A contact force in a quadratic-plus-quartic potential

(a) A particle on the line has H = −d²/dx² − 3δ(x) + V with V = x⁴/2 + x²/4 (ħ²/2m = 1). Enclose its lowest energy E₀.
(b) As in (a), with V = x⁴/2 + x².
(c) As in (a), with V = x⁴/2 + 4x².

Bounds are rounded outwards (lower ones down, upper ones up). Gaps and percentages come from the rounded numbers as printed.

(a) The ground state is even, so work on x > 0. The energy is ∫(ψ′² + Vψ²) − (3/2)ψ(0)². Completing the square with any W gives ∫((ψ′ + Wψ)² + Uψ²), with U = V + W′ − W², plus a boundary term. The boundary term is (W(0) − 3/2)ψ(0)², so W(0) = 3/2 gives E₀ ≥ inf U.

For W = 3/2, U = x⁴/2 + x²/4 − 9/4, and
  U + 9/4 = x⁴/2 + x²/4 ≥ 0
so E₀ ≥ −9/4 = −2.25.

With W = 3/2 + ax + bx², inf U is largest near a = 0.0908 and b = 0.230. For W = 3/2 + 7x/80 + x²/4, U = x⁴/2 + x²/4 + x/2 + 7/80 − (x⁴/16 + 7x³/160 + 4849x²/6400 + 21x/80 + 9/4), and
  U + 173/80 = 7x⁴/16 − 7x³/160 − 3249x²/6400 + 19x/80 = x(x − 2/3)²(7x/16 + 171/320) + x³/192 + 599x²/57600 ≥ 0
so E₀ ≥ −173/80 > −2.163.

Upper bound. In this form of the energy a trial state needs no condition at 0. Take ψ = (1 + 3x/4)φ with φ = e^(−9x/4), so that ψ′/φ = −27x/16 − 3/2. Averaging over the normalized φ², ⟨xⁿ⁺¹⟩/⟨xⁿ⟩ = 2(n + 1)/9, so ⟨x⟩ = 2/9, ⟨x²⟩ = 8/81, ⟨x³⟩ = 16/243, ⟨x⁴⟩ = 128/2187, ⟨x⁵⟩ = 1280/19683 and ⟨x⁶⟩ = 5120/59049. Then
  norm = ⟨9x²/16 + 3x/2 + 1⟩ = 1/18 + 1/3 + 1 = 25/18
  kinetic = ⟨729x²/256 + 81x/16 + 9/4⟩ = 9/32 + 9/8 + 9/4 = 117/32
  potential = ⟨9x⁶/32 + 3x⁵/4 + 41x⁴/64 + 3x³/8 + x²/4⟩ = 160/6561 + 320/6561 + 82/2187 + 2/81 + 2/81 = 350/2187
Also ψ(0)²/∫φ² = 9/2, so E₀ ≤ (117/32 + 350/2187 − 27/4)/(25/18) < −2.112.

So −2.163 ≤ E₀ ≤ −2.112, a gap of 42% of the height above the sum of min V and the bare contact level (0.122). Numerically (uncertified) E₀ ≈ −2.1276. On the same scale the lower bounds −2.250 and −2.163 miss it by 100% and 29%, and the upper by 13%.

(b) The boundary term is (W(0) − 3/2)ψ(0)², so W(0) = 3/2 gives E₀ ≥ inf U.

For W = 3/2, U = x⁴/2 + x² − 9/4, and
  U + 9/4 = x⁴/2 + x² ≥ 0
so E₀ ≥ −9/4 = −2.25.

With W = 3/2 + ax, inf U is largest near a = 0.223. For W = 3/2 + x/4, U = x⁴/2 + x² + 1/4 − (x²/16 + 3x/4 + 9/4), and
  U + 43/20 = x⁴/2 + 15x²/16 − 3x/4 + 3/20 = (15/16)(x − 2/5)² + x⁴/2 ≥ 0
so E₀ ≥ −43/20 = −2.15.

With W = 3/2 + ax + bx², inf U is largest near a = 0.221 and b = 0.372. For W = 3/2 + 11x/50 + 9x²/25, U = x⁴/2 + x² + 18x/25 + 11/50 − (81x⁴/625 + 99x³/625 + 2821x²/2500 + 33x/50 + 9/4), and
  U + 203/100 = x(x − 1/2)²(463x/1250 + 2039/10000) + (81/10000)x(x − 19/18)² ≥ 0
so E₀ ≥ −203/100 = −2.03.

Upper bound. Take ψ = (1 + x)φ with φ = e^(−5x/2), so that ψ′/φ = −5x/2 − 3/2. Averaging over the normalized φ², ⟨xⁿ⁺¹⟩/⟨xⁿ⟩ = (n + 1)/5, so ⟨x⟩ = 1/5, ⟨x²⟩ = 2/25, ⟨x³⟩ = 6/125, ⟨x⁴⟩ = 24/625, ⟨x⁵⟩ = 24/625 and ⟨x⁶⟩ = 144/3125. Then
  norm = ⟨x² + 2x + 1⟩ = 2/25 + 2/5 + 1 = 37/25
  kinetic = ⟨25x²/4 + 15x/2 + 9/4⟩ = 1/2 + 3/2 + 9/4 = 17/4
  potential = ⟨x⁶/2 + x⁵ + 3x⁴/2 + 2x³ + x²⟩ = 72/3125 + 24/625 + 36/625 + 12/125 + 2/25 = 922/3125
Also ψ(0)²/∫φ² = 5, so E₀ ≤ (17/4 + 922/3125 − 15/2)/(37/25) < −1.996.

So −2.030 ≤ E₀ ≤ −1.996, a gap of 14% of the height above the sum of min V and the bare contact level (0.236). Numerically (uncertified) E₀ ≈ −2.0137. On the same scale the lower bounds −2.250, −2.150 and −2.030 miss it by 100%, 58% and 6.9%, and the upper by 7.5%.

(c) The boundary term is (W(0) − 3/2)ψ(0)², so W(0) = 3/2 gives E₀ ≥ inf U.

For W = 3/2, U = x⁴/2 + 4x² − 9/4, and
  U + 9/4 = x⁴/2 + 4x² ≥ 0
so E₀ ≥ −9/4 = −2.25.

With W = 3/2 + ax, inf U is largest near a = 0.702. For W = 3/2 + 2x/3, U = x⁴/2 + 4x² + 2/3 − (4x²/9 + 2x + 9/4), and
  U + 15/8 = x⁴/2 + 32x²/9 − 2x + 7/24 = (24/7)(x − 7/24)² + x⁴/2 + 8x²/63 ≥ 0
so E₀ ≥ −15/8 = −1.875.

With W = 3/2 + ax + bx², inf U is largest near a = 0.660 and b = 0.622. For W = 3/2 + 2x/3 + 3x²/5, U = x⁴/2 + 4x² + 6x/5 + 2/3 − (9x⁴/25 + 4x³/5 + 101x²/45 + 2x + 9/4), and
  U + 169/100 = 7x⁴/50 − 4x³/5 + 79x²/45 − 4x/5 + 8/75 = (7/50)(x² − 20x/7 + 2/3)² + (2/5)(x − 1/3)² + 41x²/1575 ≥ 0
so E₀ ≥ −169/100 = −1.69.

Upper bound. Take ψ = (1 + 8x/5)φ with φ = e^(−3x), so that ψ′/φ = −24x/5 − 7/5. Averaging over the normalized φ², ⟨xⁿ⁺¹⟩/⟨xⁿ⟩ = (n + 1)/6, so ⟨x⟩ = 1/6, ⟨x²⟩ = 1/18, ⟨x³⟩ = 1/36, ⟨x⁴⟩ = 1/54, ⟨x⁵⟩ = 5/324 and ⟨x⁶⟩ = 5/324. Then
  norm = ⟨64x²/25 + 16x/5 + 1⟩ = 32/225 + 8/15 + 1 = 377/225
  kinetic = ⟨576x²/25 + 336x/25 + 49/25⟩ = 32/25 + 56/25 + 49/25 = 137/25
  potential = ⟨32x⁶/25 + 8x⁵/5 + 537x⁴/50 + 64x³/5 + 4x²⟩ = 8/405 + 2/81 + 179/900 + 16/45 + 2/9 = 739/900
Also ψ(0)²/∫φ² = 6, so E₀ ≤ (137/25 + 739/900 − 9)/(377/225) = −2429/1508 < −1.610.

So −1.690 ≤ E₀ ≤ −1.610, a gap of 13% of the height above the sum of min V and the bare contact level (0.616). Numerically (uncertified) E₀ ≈ −1.6337. On the same scale the lower bounds −2.250, −1.875 and −1.690 miss it by 100%, 39% and 9.1%, and the upper by 3.8%.